Weighted clusters for the SU(3) Heisenberg model on the line graph of the CdSO₄ net, J = (1, 1, 1)

SU(3) spins, each with three colours, sit on the infinite line graph of the CdSO₄ net (a site on each of its bonds, with two sites joined if those bonds meet). Its 3D cell has four sites (A1, A2, B1, B2), and B1(−1,0,0) is B1 shifted by (−1,0,0) cells. Each cell's twelve bonds form three symmetry classes:
class 1, J₁ = 1: A1–B1, A1–B1(−1,0,0), A1–B2(0,0,−1), A1–B2(−1,0,−1), A2–B1, A2–B1(0,1,0), A2–B2, A2–B2(0,1,0) (making a connected net)
class 2, J₂ = 1: A1–A1(1,0,0), A2–A2(0,1,0) (making chains)
class 3, J₃ = 1: B1–B2, B1–B2(0,0,−1) (making chains)
H = Σ J Pᵢⱼ counts each bond once. Pᵢⱼ swaps two sites' colours. Bound the ground-state energy per site, e.

Bounds are rounded outwards (lower ones down, upper ones up), and a tiny safety margin can shift even round values. Unless stated otherwise, gaps and percentages come from the printed numbers.

Let p₁, p₂, p₃ be the means of ⟨P⟩ over each class. Then e = 2p₁ + 0.5 p₂ + 0.5 p₃. The contents of Young diagrams with at most three rows show 4p₁ + 2p₂ ≥ −2 on a six-arm star (A1, B1, A1(1,0,0), A1(−1,0,0), B1(−1,0,0), B2(0,0,−1), B2(−1,0,−1)) and 4p₁ + 2p₃ ≥ −2 on a six-arm star (B1, A1, A2, B2, A1(1,0,0), A2(0,−1,0), B2(0,0,−1)). Multiplying by 0.25 and 0.25 and summing gives e ≥ −1.0000.

Any state bounds e from above. These repeat a unit along the given cell vectors, perhaps with commuting or disjoint gates on top, so that interval arithmetic can evaluate them on the infinite lattice.
optimized unit | repeated by | e ≤
eight unentangled spins | (1,1,0) (1,0,−1) (1,−1,0) | 0.3334
one 10-site and one 6-site cluster | (2,0,0) (1,0,−1) (0,2,0) | −0.2616
one 10-site and one 6-site cluster joined by four 3-site gates | (2,0,0) (1,0,−1) (1,−2,0) | −0.3391

For Anderson's cluster bound, spread one cell's total couplings, 8 for p₁, 2 for p₂ and 2 for p₃, over the matching terms in a cluster, to make an operator W. Averaged over its symmetry copies, ⟨W⟩ = 4e in the ground state, so e ≥ λ/4 for its lowest eigenvalue λ. The weights can be tuned, and other terms added with weights that cancel over equivalent places, since neither changes that average. These are five of 38 clusters tried with tuned weights, each the best trade-off of bound and simplicity in its size range, except IV, picked as a weaker contrast:
I, B1 with four of its six neighbours: B1, A2, A2(0,−1,0), B2, A1
II, A1 with its six neighbours: A1, A1(1,0,0), A1(−1,0,0), B1, B1(−1,0,0), B2(0,0,−1), B2(−1,0,−1)
III, a class-1 bond with seven of its eight neighbours: A1, B1, A1(1,0,0), B2(0,0,−1), B1(−1,0,0), A1(−1,0,0), B2, A2, A2(0,−1,0)
IV, B1 with its six neighbours and two further sites: B1, B2, B2(0,0,−1), B1(0,0,1), B1(0,0,−1), A1, A2, A1(1,0,0), A2(0,−1,0)
V, B1 with its six neighbours and four further sites: B1, A1, A1(1,0,0), B2(0,0,−1), A2, A2(0,−1,0), B2, B1(−1,0,0), B2(−1,0,−1), A1(−1,0,0), B1(1,0,0)

The table has certified lower bounds on e, with the number of free weights in brackets. The gap is from a row's best bound to the best trial state's energy, relative to 1.3391, that state's depth below the infinite-temperature energy 1.
cluster | sites | bonds by class | equal weights | tuned weights | added pair terms | added three-site terms | gap | seconds
I | 5 | 5+1+1 | −1.2879 | −1.0001 (2) | none free | −1.0001 (3) | 49% | 0.2
II | 7 | 8+2+2 | −1.0001 | −1.0001 (1) | none free | −1.0001 (2) | 49% | 0.3
III | 9 | 10+3+2 | −1.3834 | −0.8243 (10) | −0.8235 (15) | −0.7779 (38) | 33% | 3
IV | 9 | 8+2+4 | −1.3183 | −1.0001 (2) | −1.0001 (4) | −1.0001 (10) | 49% | 0.8
V | 11 | 13+3+3 | −1.1043 | −0.7433 (14) | −0.7405 (27) | not run | 30% | 22
On V, tuned weights close 47% of the gap from −1.1043 and added pair terms 0.37%.

Number the sites of V from 1 to 11. Each row's terms share its weight evenly.
for | terms | equal weight | mean in a ground state of that W | tuned weight
p₁ | 1–2 | 8/13 | −0.987 | 1.499
p₁ | 1–3 | 8/13 | 0.393 | 1.031
p₁ | 1–5, 1–6 | 16/13 | 0.366 | 1.536
p₁ | 2–4 | 8/13 | −0.990 | 1.028
p₁ | 2–8 | 8/13 | 0.363 | 0.763
p₁ | 2–9 | 8/13 | 0.363 | 0.763
p₁ | 3–4 | 8/13 | 0.387 | 0.437
p₁ | 3–11 | 8/13 | −0.995 | 0
p₁ | 5–7, 6–7 | 16/13 | −0.997 | 0.479
p₁ | 8–10 | 8/13 | −0.998 | 0.232
p₁ | 9–10 | 8/13 | −0.998 | 0.232
p₂ | 2–3 | 2/3 | 0.199 | 0.997
p₂ | 2–10 | 2/3 | 0.270 | 0.764
p₂ | 5–6 | 2/3 | −1.000 | 0.239
p₃ | 1–4 | 2/3 | −0.997 | 1
p₃ | 1–7 | 2/3 | 0.263 | 0.768
p₃ | 8–9 | 2/3 | −1.000 | 0.232
Equal weights let p₁ be −0.998 on 9–10 but 0.393 on the equivalent 1–3. Tuning gives these two terms the weights 0.23 and 1.0, and both means become −0.261 in a mixture of the tuned W's lowest states. For the Young diagrams [4,4,3], [5,3,3], [5,4,2], [6,3,2], [7,2,2], W's lowest levels are −2.9738, −2.9738, −2.9737, −2.9610, −2.8771, and no other sector goes below the least of them. With these rounded weights, interval Cholesky factorization proves W ≥ −2.9739, so e ≥ −0.7435. The table's −0.7433 comes from a separate certificate, with the weights tuned to seven decimals.

That optimum still tells apart operators that the lattice makes equivalent. Added terms equalize the sets (a) and (b) in turn, each the best of up to four tried, using six of the 13 further free weights.
set | added terms | mean just before its turn | weight
(a) | P on 1–9 | 0.452 | 0.055
(a) | P on 4–8 | 0.354 | −0.013
(a) | P on 4–11 | −0.125 | −0.042
(b) | P on 1–10 | 0.438 | 0.029
(b) | P on 2–11 | 0.392 | −0.02
(b) | P on 3–8 | 0.382 | −0.01
(b) | P on 3–9 | 0.442 | 0.005
(b) | P on 4–10 | 0.357 | −0.004
The 17 earlier weights are now 1.482, 1.044, 1.54, 1.01, 0.741, 0.759, 0.444, 0.039, 0.498, 0.224, 0.219, 1.014, 0.737, 0.249, 1.014, 0.767, 0.219. With this rounding, W ≥ −2.9638, so e ≥ −0.7410, a gain of 0.0025. With unrounded weights, the two steps bring 90% and 10% of the gain. The table's −0.7405 comes from a separate certificate, with all 27 free weights tuned to seven decimals.

The best lower bound is the table's entry for V with added pair terms, whose certificate isn't printed. So −0.7405 ≤ e ≤ −0.3391, which is 0.6725 to 1.0739 below the unentangled state's 0.3334.
uncertified mean | optimum of cluster V | best trial state | difference × coefficient in e
p₁ | −0.2497 | −0.1101 | 0.2792
p₂ | −0.2412 | −0.0400 | 0.1006
p₃ | −0.2410 | −0.1980 | 0.0215
The last column adds up to 0.4013, which differs from cluster V's gap of 0.4014 owing to rounding.

Retuning cluster III, without added terms, at other values of J₂ gives these bounds, beside its uncertified means:
J₂ | e ≥ | p₁ | p₂ | p₃
0.25 | −0.7827 | −0.40 | 0.81 | −0.16
0.5 | −0.7398 | −0.36 | −0.21 | 0.08
0.75 | −0.7774 | −0.33 | −0.35 | 0.03
1.25 | −0.8763 | −0.28 | −0.43 | −0.07
1.5 | −0.9325 | −0.26 | −0.47 | −0.13
2 | −1.0677 | −0.08 | −0.67 | −0.48